Effective mass along ∇z from the ground state's density, in a rhombohedral lattice with space group R3m

In the infinite continuum, H = −∇² + (∇²√ρ)/√ρ has ground state √ρ, where

ρ = 1 − 0.1 C₁ − 0.15 C₂
C₁ = sin(x + z) − sin(y − z) − sin(x − y − z)
C₂ = sin(x − 2z) − sin(y + 2z) − sin(x − y + 2z)

The coordinates are the phases of the reciprocal basis vectors, in which ∇² = ∂x² + ∂x∂y + ∂y² + 0.25∂z². For small k along ∇z the lowest band is φ|k|². Bound φ = m/m*, which is also a mean-field condensate's superfluid fraction at this density.

Bounds are rounded outwards (lower ones down, upper ones up). Percentages come from the printed numbers.

For periodic u, the state √ρ exp(iκ(z + u)) has energy κ²J, where J = ⟨ρ|∇(z + u)|²⟩ is a mean over the cell. The best u is exact to order κ², so φ = min J/0.25. Subdividing the cell proves 0.32 ≤ ρ ≤ 1.68, so φ ≥ 0.32. By Cauchy–Schwarz, any conserved current also gives a lower bound. A uniform one gives φ ≥ 1/⟨1/ρ⟩ ≥ 0.94, and straight streamlines (Leggett) the mean of each line's harmonic mean, φ ≥ 0.94. At fixed z, ρ averages to 1, so no u(z) improves on φ ≤ 1.

Any u has a residual r = ∇·ρ∇(z + u), and correcting it would lower J by exactly ⟨r (−∇·ρ∇)⁻¹ r⟩. Replacing ρ there by its extremes puts the minimum between J − R/0.32 and J − R/1.68, where R = ⟨r (−∇²)⁻¹ r⟩. These ten waves are needed, with −∇²f = tf:

wave | t | mean square
f₁ = cos(x + z) + cos(y − z) + cos(x − y − z) | 1.25 | 3/2
f₂ = cos(x − 2z) + cos(y + 2z) + cos(x − y + 2z) | 2 | 3/2
f₃ = sin(x + z) − sin(y − z) − sin(x − y − z) | 1.25 | 3/2
f₄ = sin(x − 2z) − sin(y + 2z) − sin(x − y + 2z) | 2 | 3/2
f₅ = sin 3z | 2.25 | 1/2
f₆ = sin(2x − z) − sin(2y + z) − sin(2x − 2y + z) | 4.25 | 3/2
f₇ = sin(2x + 2z) − sin(2y − 2z) − sin(2x − 2y − 2z) | 5 | 3/2
f₈ = sin(x + 4z) − sin(y − 4z) − sin(x − y − 4z) | 5 | 3/2
f₉ = [cos(2x − y) + cos(x − 2y) + cos(x + y)] sin 3z | 5.25 | 3/4
f₁₀ = sin(2x − 4z) − sin(2y + 4z) − sin(2x − 2y + 4z) | 8 | 3/2

∇z·∇C₁ = 0.25 f₁ and ∇z·∇C₂ = −0.5 f₂. So u = 0 has r = −0.025 f₁ + 0.075 f₂ and R = 0.025²×(3/2)/1.25 + 0.075²×(3/2)/2 ≈ 0.004969, giving 0.937 ≤ φ ≤ 0.989, which gains nothing from below. Next vary u in f₁ and f₂.

−∇·(C₁∇f₁) = −f₄ + (5/4) f₇
−∇·(C₂∇f₁) = −(1/4) f₃ − (9/8) f₅ + (7/8) f₆ − (9/4) f₉
−∇·(C₁∇f₂) = −f₃ + (9/4) f₅ + (5/4) f₆ + 3 f₉
−∇·(C₂∇f₂) = −(5/2) f₈ + 2 f₁₀

With coefficients c₁ and c₂, J = 0.25 + 0.075 c₁ − 0.225 c₂ + 1.875 c₁² + 3 c₂². Near its minimum, u = −0.02 f₁ + 0.037 f₂ has J ≈ 0.24503 and
r = 0.001 f₂ − 0.00295 f₃ + 0.002 f₄ + 0.0117 f₅ + 0.002 f₆ − 0.0025 f₇ − 0.013875 f₈ + 0.01785 f₉ + 0.0111 f₁₀.
Then R ≈ 0.000174 (its largest parts being 33% from f₈, 26% from f₉ and 17% from f₅), so 0.9779 ≤ φ ≤ 0.9798. The best u has the symmetry of ∇z·∇ρ, and all such waves up to a cutoff give:

symmetrized waves in u | J/0.25 ≤ | φ ≥ | φ ≤ | width/(1 − φ) | time
4 with t ≤ 2 | 0.9801 | 0.9780 | 0.9797 | 8.2% | 1 ms
13 with t ≤ 5 | 0.97968 | 0.97869 | 0.97950 | 3.9% | 1 ms
31 with t ≤ 11 | 0.979331 | 0.979280 | 0.979321 | 0.20% | 1 ms
74 with t ≤ 20 | 0.9793106 | 0.9793087 | 0.9793103 | 0.0077% | 2 ms
165 with t ≤ 37.25 | 0.97930981 | 0.97930975 | 0.97930980 | 0.00024% | 12 ms

So 1.02112732 ≤ m*/m ≤ 1.02112739. Second order in ρ − 1 gives 1 − 0.004969/0.25, which is provably too high, by about 3.9% of 1 − φ. Along ∇x, φ lies in [0.9850, 0.9851], so that direction is lighter.

Changing the modulation gives:

ρ | second order | certified φ
1 − 0.05 C₁ − 0.075 C₂ | 0.9950 | [0.9949, 0.9950]
1 − 0.15 C₂ | 0.9831 | [0.9827, 0.9828]
1 − 0.1 C₁ | 0.9970 | [0.9969, 0.9970]